Two strictly correlated electrons in a triple dot

In continuous three-dimensional space, the density ρ is a sum of normalized Gaussians ∝ exp(−a|r − R|²) with centres R on the z axis: weight 0.75 with a = 1 at z = 0, weight 1 with a = 0.5 at z = 2 and weight 0.25 with a = 1 at z = 6. At distance d the two electrons repel with 1/d. V is the least mean repulsion of any plan, a joint distribution of their positions with density ρ.

Bounds on V are rounded outwards (lower ones down, upper ones up). Percentages come from the printed numbers.

Let s be the distance from the z axis. Each electron has ⟨z⟩ = 1.75, a variance of 4.19 in z, and ⟨s²⟩ = 1.50. The mean d² is at most 4(4.19 + 1.50), which would need a fixed centre of mass. As 1/d is falling and convex in d², V ≥ 0.209, which misses by 17% of V (in percentages, the best upper bound below stands for V). Independent electrons would repel by 0.481 (uncertified).

Putting them on opposite sides of the axis keeps ρ and maximizes d² = (z − z′)² + (s + s′)², which leaves a transport problem in the half-plane of (z, s). On a mesh, a plan that pairs cells gives an upper bound. A bilinear Kantorovich potential with u(r) + u(r′) ≤ 1/d everywhere gives V ≥ ∫ρu. Both allow for the curvature of 1/d, at most 2/d³, inside the cells, and for the density beyond the mesh.
cells | V ≥ | V ≤ | gap/V | time
18×6 | 0.222 | 0.255 | 13% | 0.2 s
30×10 | 0.2442 | 0.2519 | 3.1% | 0.3 s
48×16 | 0.24884 | 0.25100 | 0.86% | 3 s
72×24 | 0.24991 | 0.25071 | 0.32% | 14 s
108×36 | 0.25025 | 0.25059 | 0.14% | 140 s

Moving the dots, with their shapes fixed (72×24 cells):
centres | V ≥ | V ≤
0, 0.5, 1.5 | 0.3485 | 0.3499
0, 1, 3 | 0.3118 | 0.3129
0, 3, 9 | 0.2052 | 0.2059

The rest is uncertified, from the finest mesh. For an electron at a given z, the table has the density per unit length, the mean number to its left, its partner's mean position and distance, u on and off the axis, and half the Hartree potential on the axis, which an independent partner would give. Only the potentials' slopes are comparable.
z | per length | number to the left | partner's z | distance | u, s = 0 | u, s = 1 | ½v_H
−1 | 0.16 | 0.06 | 2.2 | 3.5 | 0.114 | 0.094 | 0.50
0 | 0.48 | 0.40 | 3.2 | 4.0 | 0.180 | 0.160 | 0.68
1 | 0.40 | 0.85 | 3.7 | 4.4 | 0.212 | 0.200 | 0.68
2 | 0.41 | 1.25 | −0.2 | 3.5 | 0.211 | 0.180 | 0.62
3 | 0.24 | 1.59 | −0.1 | 3.8 | 0.133 | 0.115 | 0.51
4 | 0.06 | 1.73 | 0.1 | 4.4 | 0.067 | 0.057 | 0.39
5 | 0.06 | 1.77 | 0.2 | 5.0 | 0.020 | 0.014 | 0.35
6 | 0.14 | 1.87 | 0.7 | 5.5 | −0.015 | −0.020 | 0.33

The plan has a correlation coefficient of −0.46 along the axis and −0.84 across it. Its mean d² is 17.77, against the limit of 22.8, and d has mean 4.133 and spread 0.83. With 0.85 electrons below z = 1, both lie on one side of it with probability 0.15; the least possible is 0.15, and independence gives 0.51.